Local energies of the spin-1 Ising bond-alternating chain with a field along x

Each cell n ∈ ℤ has spins aₙ and bₙ of length 1 (ħ = 1), and

H = Σₙ [aᶻₙbᶻₙ − 0.25 bᶻₙaᶻₙ₊₁ − aˣₙ − bˣₙ].

Bound the ground-state energy per cell, e, by Barta's inequality with Jastrow functions.

Bounds are rounded outwards (lower ones down, upper ones and ⟨H⟩ up). Gaps come from the printed bounds.

No off-diagonal element in the z basis is positive. The ground state is then nonnegative, so for any ψ > 0, e is an average of the local energy Hψ/ψ per cell over configurations, and at least its minimum. For spins of length s and z component m, put ψ = φ Π √binomial(2s, s + m). A step from m to m ± 1 then contributes s ∓ m in place of a square root. A pattern lists the sites in the order a₁, b₁, a₂, … and repeats. In patterns, +, 0 and − are m = 1, 0 and −1.

For φ = 1 the local energy is −1.25 on ++, −2 on +0, −2.75 on +−, −1.625 on +++0, −2.625 on +0−+ and −3.25 on +−−+, and a search of all patterns finds nothing lower than −3.25.

For φ = Πₙ u^((aᶻₙ)² + (bᶻₙ)²), lowering aᶻₙ multiplies φ by u^(−2aᶻₙ + 1); lowering bᶻₙ, by u^(−2bᶻₙ + 1) (with the values before the move).

pattern | local energy | at u = 4/3
++ | 0.75 − 2u⁻¹ | −0.7500
+0 | −u⁻¹ − u | −2.0833
+− | −0.75 − 2u⁻¹ | −2.2500
00 | −2u | −2.6667
+−00 | −0.5 − u⁻¹ − u | −2.5833
+−−+ | −1.25 − 2u⁻¹ | −2.7500

Each piece of the local energy depends on at most two consecutive spins, so a configuration is a path through overlapping words, and the lowest is a cycle. The table shows a few, including the lowest from a search of them all, the pattern +−−+, so e ≥ −2.75.

For φ = Πₙ u^((aᶻₙ)² + (bᶻₙ)²) v^(aᶻₙbᶻₙ) w^(bᶻₙaᶻₙ₊₁), lowering aᶻₙ multiplies φ by u^(−2aᶻₙ + 1) v^(−bᶻₙ) w^(−bᶻₙ₋₁); lowering bᶻₙ, by u^(−2bᶻₙ + 1) v^(−aᶻₙ) w^(−aᶻₙ₊₁).

pattern | local energy | at u = 10/9, v = 5/8, w = 7/6
++ | 0.75 − 2u⁻¹v⁻¹w⁻¹ | −1.7186
+0 | −u⁻¹ − 0.5(uv⁻¹w⁻¹ + uvw) | −2.0670
+− | −0.75 − 2u⁻¹vw | −2.0625
00 | −2u | −2.2222
+0−0 | −u⁻¹ − 0.5(uv⁻¹w + uvw⁻¹) | −2.2347
+−−+ | −1.25 − 2u⁻¹vw⁻¹ | −2.2143
+0−+0− | −0.25 − (2/3)(u⁻¹w + u⁻¹v) − (1/3)(uv⁻¹w + uvw⁻¹) | −2.2148

With words of three spins, the search finds no cycle below the pattern +0−0, so e ≥ −2.2347.

A matrix-product state of bond dimension 16 gives e ≤ −2.1526. Each row below optimizes one factor for every product of z components of its type and of even degree. Distances count places in the order above. The factors printed above were simplified, so a row of the same type can do better. A gap is the distance to −2.1526 as a fraction of |e| ≈ 2.1526.

products | factors | e ≥ | gap | some lowest patterns | ⟨H⟩ in ψ | time
one site | 2 | −2.721 | 26% | 00, +−−+ | −1.908 | 0.01 s
pairs, distance ≤ 1 | 4 | −2.226 | 3.4% | 00, +0−0, +−−+ | −2.1470 | 0.02 s
pairs, distance ≤ 2 | 6 | −2.197 | 2.1% | +−00, +−−+, +0−+0− | −2.1500 | 0.02 s
pairs, distance ≤ 3 | 8 | −2.181 | 1.3% | +−, −+, +00+ | −2.15209 | 0.09 s
pairs, distance ≤ 4 | 10 | −2.177 | 1.1% | +0−+, +−0+, +−0++−−0 | not computed | 0.5 s
degree ≤ 4, distance ≤ 1 | 6 | −2.221 | 3.2% | 00, ++−−, +0−0 | −2.1483 | 0.03 s
degree ≤ 4, distance ≤ 2 | 16 | −2.175 | 1.0% | 00, +−00, +−−+ | −2.15211 | 0.1 s

So local energies and that state give −2.175 ≤ e ≤ −2.1526. The lower bound comes from the optimized factors of the row “degree ≤ 4, distance ≤ 2”, by a separate certificate that is not printed. For comparison, locally translation-invariant density matrices on four spins give e ≥ −2.1607 (0.09 s), a gap of 0.0081, which is 2.8 times narrower than the 0.0224 of local energies. Altogether, with those density matrices, −2.1607 ≤ e ≤ −2.1526.